Vibrational levels v = 0 to 3 of ²⁰²Hg¹⁸O

The ³Π state of ²⁰²Hg¹⁸O, not rotating and with electron spin ignored, is modelled in cm⁻¹ on the whole line by

H = −5.396 d²/dx² + V, V = 2811y² − 30y³ − 50y⁴ + 60y⁵ + 60y⁶, y = 1 − e⁻ˣ < 1.

Here x = 2.3(r − 2.238) for a bond length r in Å, and the reduced mass 16.526 u gives the kinetic coefficient K = 5.396. V was fitted to B3LYP/def2-TZVPP energies from 2.04 to 2.65 Å (rms error 0.2 cm⁻¹ about its unrounded minimum) and made to keep a single well outside that range; the rounded numbers define H.

Enclose the eigenvalues E₀ < … < E₃. Could a single Morse curve have these 4 levels? All claims are about this model, not about experiment.

Bounds, including derived ones and any figure marked "at least", are rounded outwards (lower ones down, upper ones up). Unless stated otherwise, widths and differences come from the printed numbers.

A lower bound on E₃ from a trial function needs one on E₄ first. The Morse curve M = 2790y² lies under V, since V − M ≈ 21y² − 30y³ − 50y⁴ + 60y⁵ + 60y⁶ is never negative for y ≤ 1 (Sturm's theorem). Its levels, 245.3963(v + ½) − 5.396(v + ½)², are lower bounds by the min–max principle: E₀ ≥ 121.3, E₁ ≥ 355.9, E₂ ≥ 579.7, E₃ ≥ 792.7 and E₄ ≥ 995.0.

As trial functions take φ_v = exp(−(22.27 − v)x − 22.78e⁻ˣ) L_v^(44.54 − 2v)(45.56e⁻ˣ), with L a Laguerre polynomial. They are the eigenfunctions of a Morse curve close to 2800.1(y − 0.000439)², and their mean energies ε and variances σ² are rational. Kato's inequalities, ε − σ²/(β − ε) ≤ E_v ≤ ε + σ²/(ε − α) for E_(v−1) ≤ α < ε < β ≤ E_(v+1), pass each level's best bound so far to its neighbour. Going down, the first step is 794.285010 − 0.2017/(995.0 − 794.285010) for E₃. Going up from E₀ ≤ 121.73118, the first step is 356.890439 + 0.1053/235.159259 for E₁.

v | ε | σ² | lower | upper
0 | 121.731174 | 0.07860 | 121.73083 | 121.73118
1 | 356.890439 | 0.1053 | 356.88996 | 356.89089
2 | 581.030263 | 0.1060 | 581.02976 | 581.03074
3 | 794.285010 | 0.2017 | 794.28400 | 794.28596

Lehmann's method uses all functions at once: if (H − λ)(H − 995.0) is negative on a j-dimensional space, at least j levels lie between λ and 995.0, and as at most 4 lie below that, E_(4−j) > λ. Take exp(−(19.27 + k)x − 22.78e⁻ˣ) for k = 0, …, N − 1, which span φ₀ to φ₃ at N = 4. With Ritz values from above, the widths, in parts per million of the fundamental (235.2 cm⁻¹), are as follows. The first row is the table above, and the others are taken before rounding. Only the first row's time includes optimizing the exponents.

functions | E₀ | E₁ | E₂ | E₃ | time
one each | 1.5 | 4.0 | 4.2 | 8.3 | 500 ms
N = 4 | 0.063 | 0.47 | 0.84 | 3.3 | 6 ms
N = 8 | <0.001 | 0.0033 | 0.058 | 0.42 | 8 ms
N = 12 | <0.001 | <0.001 | <0.001 | 0.0045 | 10 ms

Combining the same 4 functions divides the width by 24 for E₀, and by 2.5 for E₃. For v = 1, ε is provably below E_v (by 5.1×10⁻⁵), so the mean alone would have been a false upper bound. The best of these enclosures for ²⁰²Hg¹⁸O, rounded outwards, are:

v | E_v | E_v − 2E_(v−1) + E_(v−2)
0 | [121.73096, 121.73097] | –
1 | [356.89049, 356.89050] | –
2 | [581.03010, 581.03011] | [−11.01994, −11.01990]
3 | [794.28481, 794.28482] | [−10.88492, −10.88488]

A Morse spectrum has equal second differences, so these levels are not one. Extrapolating it from the lowest three gives 3E₂ − 3E₁ + E₀ for v = 3. That lies in [794.14976, 794.14983], and is too low by at least 0.13 cm⁻¹.

Gaps and ratios use the printed bounds unless stated. Intermediate decimals and uncertified values are each rounded from full precision.